Contact forces on a line: energy bounds for AAABC with masses 1 : 6 : 3

Particles on a continuous line, at zero total momentum, have H = Σpᵢ²/2mᵢ − Σgᵢⱼ δ(xᵢ − xⱼ), with ħ = 1, masses m_A = 1, m_B = 6 and m_C = 3, and couplings g_AA = 3, g_AB = 3, g_AC = 1 and g_BC = −1. Like particles are bosons. Bound the bottom E of the spectrum of AAABC, and test its stability.

Bounds given as decimals are rounded outwards (lower ones down, upper ones up), and decimal values of ε down. Percentages come from the printed numbers.

Pairs. If the kinetic energy is shared out as Σaᵢⱼpᵢⱼ², with pᵢⱼ conjugate to xᵢ − xⱼ, each attractive pair contributes at least −g²/4a. With μ the reduced mass, the naive a = 1/(8μ) drops the pairs' overall motion, and Hall and Post's a = (mᵢ + mⱼ)/(2μΣm) does not. Their optimized version also mixes spectators' momenta into each pᵢⱼ (particles are numbered alphabetically). Percentages are gaps to the best upper bound, relative to its size.
The attractive pairs AA, AB and AC get a = (1/4, 7/48, 1/6) and E ≥ 3 × (−9) + 3 × (−108/7) + 3 × (−3/2) = −1089/14 (136%), or a = (1/6, 49/144, 2/9) and E ≥ 3 × (−27/2) + 3 × (−324/49) + 3 × (−9/8) ≥ −63.72 (93%). With p₁₂ = (p₁ − p₂)/2, p₁₄ = (p₁ − p₄)/2 − (1/4)(p₂ + p₃) − (31/122)p₅ and p₁₅ = (p₁ − p₅)/2 + (12/85)(p₂ + p₃) + (71/510)p₄, the shares can be a = (0.3968, 0.3241, 0.1556), rounded down, and E ≥ −42.66 (30%).

Orderings. Cut space into the orderings of the particles, and split each contact's g into shares y and y′ for the two orderings that meet there. In one ordering, give the particles numbers u that step up by y from left to right. Completing the squares |∂ᵢΨ + 2mᵢuᵢΨ|², with Σmu shifted to 0, absorbs those shares and leaves the energy ε = −2[Σmu² − (Σmu)²/Σm], so E ≥ min ε. One choice is y = g/2. Another is Barta's, 2mᵢuᵢ = −∂ᵢ ln ψ for ψ = exp(−Σκᵢⱼ|xᵢ − xⱼ|) with κ = μg, and then ε is ψ's local energy. Mirror images are counted together.
Here κ = 3/2 (AA), 18/7 (AB), 3/4 (AC) and −2 (BC).
ordering | ε for y = g/2 | 2mu from ψ | its ε
AAABC | −369/8 | −177/28, −93/28, −9/28, 68/7, 1/4 | −33.43
AAACB | −45/2 | −177/28, −93/28, −9/28, 17/4, 40/7 | −31.28
AABAC | −99/2 | −177/28, −93/28, 32/7, 135/28, 1/4 | −38.88
AABCA | −18 | −177/28, −93/28, 32/7, −5/4, 177/28 | −47.48
AACAB | −121/3 | −177/28, −93/28, 11/4, 33/28, 40/7 | −30.18
AACBA | −81/8 | −177/28, −93/28, 11/4, 4/7, 177/28 | −46.77
ABAAC | −561/8 | −177/28, −4/7, 51/28, 135/28, 1/4 | −33.30
ABACA | −803/24 | −177/28, −4/7, 51/28, −5/4, 177/28 | −41.91
ACAAB | −407/6 | −177/28, 5/4, −51/28, 33/28, 40/7 | −25.32
BAAAC | −117 | −40/7, −33/28, 51/28, 135/28, 1/4 | −16.71
Halving is limited by BAAAC, where u = (0, 3/2, 3, 9/2, 5) and E ≥ −2[213/2 − 24²/12] = −117 (255%). Barta's choice is limited by AABCA, and gives E ≥ −47.48 (44%).

Best shares. Maximizing min ε, with y + y′ ≥ g at each contact, is a convex problem, whose solution is rounded here. The last column compares its multipliers with the orderings' probabilities in the best one-term trial state, each rounded so that they add up to 1.
ordering | y | ε | probability
AAABC | 1.5, 1.5, 0.96, −0.5 | −33.67 | 0.134 / 0.135
AAACB | 1.5, 1.5, 1.13, −0.5 | −33.74 | 0.040 / 0.038
AABAC | 1.5, 1.63, 2.04, −1.67 | −33.63 | 0.188 / 0.190
AABCA | 1.5, 1.68, −0.53, 2.67 | −33.62 | 0.114 / 0.080
AACAB | 1.5, 1.94, −0.13, 0.66 | −33.70 | 0.047 / 0.041
AACBA | 1.5, 1.91, −0.47, 2.34 | −33.65 | 0.084 / 0.062
ABAAC | 2.31, 1.37, 1.5, −1.76 | −33.69 | 0.157 / 0.192
ABACA | 2.35, 1.32, −0.91, 2.76 | −33.75 | 0.110 / 0.081
ACAAB | 2.86, −0.94, 1.5, 0.65 | −33.63 | 0.055 / 0.054
BAAAC | 0.69, 1.5, 1.5, −1.86 | −33.63 | 0.071 / 0.127
So E ≥ −33.75, and with six decimals in y, E ≥ −33.67 (2.2%, 0.1 s).

Upper bounds. The state exp(−Σ c × gap between neighbours) is continuous if each rate c depends only on the two groups that the gap separates, and an ordering then has weight Π1/c, as does its mirror image.
Barta's ψ has c = 177/28 (A|AABC), 40/7 (B|AAAC), 1/4 (C|AAAB), 135/14 (AA|ABC), 193/28 (AB|AAC), 71/14 (AC|AAB) and 279/28 (BC|AAA), and the weighted mean of its unrounded ε gives E ≤ −29.19. Rates (5.9, 8.9, 2.5, 9.3, 9.2, 7.1, 10) give −32.52, and a sum of six such terms gives −32.94 (11 s).

Result. The same method bounds the fragments, whose energies are the break-up thresholds. For the whole cluster, −33.67 ≤ E ≤ −32.94. The thresholds obey E(AAAB) ≥ −30.72, E(AABC) ≥ −14.69, E(AAB) + E(AC) ≥ −13.73 and E(AAAC) ≥ −12.33, and the rest are no lower than the last, so AAABC is stable by at least 2.2.